Lower bounds from smaller clusters, for charges (+2, +3, −1, −2, −2) of masses (3, 2, 1.5, 1, 1)

Five point charges move in continuous three-dimensional space, with H = Σ pᵢ²/2mᵢ + Σᵢ<ⱼ qᵢqⱼ/rᵢⱼ and ħ = 1. Particles 1 to 5 have charges +2, +3, −1, −2, −2 and masses 3, 2, 1.5, 1, 1. E is the bottom of the spectrum, at zero total momentum, with identical particles symmetric in space. Labels such as 13 name groups of particles. Bound E by splitting H.

Bounds are rounded outwards (lower ones down, upper ones up). Gaps, and percentages of them, come from the printed numbers.

If H is split into pieces, E is at least the sum of their ground energies. An attraction −g/r with kinetic energy νk²/2, where the momentum k is conjugate to the separation, has the ground energy −g²/(2ν). An isolated pair has ν = 1/mᵢ + 1/mⱼ:
attracting pairs | g | ν | energy alone
13 | 2 | 1 | −2
14, 15 | 4 | 4/3 | −6
23 | 3 | 7/6 | −27/7
24, 25 | 6 | 1.5 | −12

Drop the repulsions (12, 34, 35, 45) and divide each particle's kinetic energy equally among its attractions. Rounded down, the pairs get ν₁₃ = 4/9; ν₁₄ = ν₁₅ = 11/18; ν₂₃ = 0.5; ν₂₄ = ν₂₅ = 2/3, so E ≥ −½[4/(4/9) + 2 × 16/(11/18) + 9/0.5 + 2 × 36/(2/3)] ≥ −93.682. Better, particle 1 gives 0.08 to 13, 0.46 to 14 and 0.46 to 15; 2 gives 0.01 to 23, 0.5 to 24 and 0.49 to 25; 3 gives 0.38 to 13 and 0.62 to 23; 4 gives 0.41 to 14 and 0.59 to 24; 5 gives 0.41 to 15 and 0.59 to 25. Then ν₁₃ = 0.28; ν₁₄ = ν₁₅ = 0.5633; ν₂₃ = 0.4183; ν₂₄ = 0.84; ν₂₅ = 0.835, and E ≥ −½[4/0.28 + 2 × 16/0.5633 + 9/0.4183 + 36/0.84 + 36/0.835] ≥ −89.291.

At zero total momentum p₁ can be eliminated, and any combination Σcₙpₙ with cⱼ − cᵢ = 1 (and c₁ = 0) is conjugate to the separation of i and j. A semidefinite program picks
k₁₃ = 0.304p₂ + p₃ + 0.229p₄ + 0.229p₅, ν₁₃ = 0.468
k₁₄ = 0.46p₂ + 0.317p₃ + p₄ + 0.319p₅, ν₁₄ = 0.796
k₁₅ = 0.46p₂ + 0.317p₃ + 0.319p₄ + p₅, ν₁₅ = 0.796
k₂₃ = −0.302p₂ + 0.698p₃ − 0.104p₄ − 0.104p₅, ν₂₃ = 0.702
k₂₄ = −0.412p₂ − 0.113p₃ + 0.588p₄ − 0.154p₅, ν₂₄ = 1.144
k₂₅ = −0.412p₂ − 0.113p₃ − 0.154p₄ + 0.588p₅, ν₂₅ = 1.144
To three decimals, Σνk² is 0.833p₂² + 0.999p₃² + 1.332p₄² + 1.332p₅² + 0.666p₂·p₃ + 0.666p₂·p₄ + 0.666p₂·p₅ + 0.666p₃·p₄ + 0.666p₃·p₅ + 0.666p₄·p₅, and twice the kinetic energy is 0.833p₂² + p₃² + 1.333p₄² + 1.333p₅² + 0.667p₂·p₃ + 0.667p₂·p₄ + 0.667p₂·p₅ + 0.667p₃·p₄ + 0.667p₃·p₅ + 0.667p₄·p₅. Unrounded, the latter minus the former is positive semidefinite. So E ≥ −½[4/0.468 + 2 × 16/0.796 + 9/0.702 + 2 × 36/1.144] ≥ −62.253.

A triple can also keep part of a repulsion. Each takes a positive part of the kinetic form, which fixes its three ν (rounded here, with their shares of the isolated values; the rest of each is spent in triples that lack that pair). Its energy is at least inf (hφ)/φ for its Hamiltonian h and any φ > 0 (Barta). Here log φ is a polynomial of 255 terms in compactified distances, and Bernstein expansions verify the infimum. With optimized shares:
134 (and likewise 135): potential −0.69/r₁₃ − 0.6/r₁₄ + 0.74/r₃₄, with ν₁₃ = 0.2125 (21%), ν₁₄ = 0.1639 (12%), ν₃₄ = 0.0254 (1.5%). Its pair 13 alone would have −1.120, and the triple is above −1.1295.
145: potential −0.76/r₁₄ − 0.76/r₁₅ + 0.88/r₄₅, with ν₁₄ = 0.2054 (15%), ν₁₅ = 0.2054 (15%), ν₄₅ = 0.0177 (0.89%). Its pair 14 alone would have −1.406, and the triple is above −1.4260.
234 (and likewise 235): potential −1.185/r₂₃ − 0.96/r₂₄ + 1.26/r₃₄, with ν₂₃ = 0.3433 (29%), ν₂₄ = 0.2253 (15%), ν₃₄ = 0.0479 (2.9%). Its pair 23 alone would have −2.045, and the triple is above −2.0665.
245: potential −2.76/r₂₄ − 2.76/r₂₅ + 3.12/r₄₅, with ν₂₄ = 0.6036 (40%), ν₂₅ = 0.6036 (40%), ν₄₅ = 0.1599 (8.0%). Its pair 24 alone would have −6.310, and the triple is above −6.3725.
123: potential −0.62/r₁₃ − 0.63/r₂₃ + 0.48/r₁₂, with ν₁₃ = 0.2776 (28%), ν₂₃ = 0.2836 (24%), ν₁₂ = 0.0032 (0.38%). Its pair 23 alone would have −0.6998, and the triple is above −0.9946.
124 (and likewise 125): potential −2.64/r₁₄ − 2.28/r₂₄ + 2.76/r₁₂, with ν₁₄ = 0.7677 (58%), ν₂₄ = 0.6142 (41%), ν₁₂ = 0.0272 (3.3%). Its pair 14 alone would have −4.539, and the triple is above −4.6393.
So E ≥ −2 × 1.1295 − 1.4260 − 2 × 2.0665 − 6.3725 − 0.9946 − 2 × 4.6393 ≥ −24.464.

From above, 300 correlated Gaussians give E ≤ −19.902, in ball arithmetic. Relative to that energy:
pieces | E ≥ | gap | seconds
pairs, equal shares | −93.682 | 371% | –
pairs, tuned shares | −89.291 | 349% | –
pairs, mixed momenta | −62.253 | 213% | 0.03
triples | −24.464 | 23% | 120
Thus −24.464 ≤ E ≤ −19.902, from the row for triples. Triples close 89% of the gap that pairs leave.

The rest is uncertified. The triples' own trial energies add up to −24.285, so up to about 3.9% of their gap comes from bounding them, and the rest from the splitting. With the repulsions dropped, the best triples would give about −59.9. In the Gaussian state the repulsion is 9.48 (12), 5.04 (34, 35) and 6.92 (45), or 51% of the pairs' gap of 42.351. Each triple's mean in that state exceeds its bound. The last column is the loss, relative to |E|, of the best splitting without that triple and its copies.
triple | mean | excess, over all copies | loss without it
134 (×2) | −0.7236 | 0.8118 | 6.0%
145 | −0.8439 | 0.5821 | 3.5%
234 (×2) | −1.5969 | 0.9392 | 14%
245 | −5.4913 | 0.8812 | 24%
123 | −0.6858 | 0.3088 | 0.98%
124 (×2) | −4.1203 | 1.0380 | 66%

The relaxations' optimal ⟨1/r⟩, beside the Gaussian state's:
pairs | coupling | pairs' optimum | triples' optimum | Gaussians
12 | +6 | dropped | 1.4 | 1.58
13 | −2 | 4.27 | 2.1 | 1.52
14, 15 | −4 | 5.03 | 2.5 | 2.18
23 | −3 | 4.27 | 2.1 | 1.51
24, 25 | −6 | 5.24 | 2.9 | 3.02
34, 35 | +2 | dropped | 0.93 | 1.26
45 | +4 | dropped | 1.0 | 1.73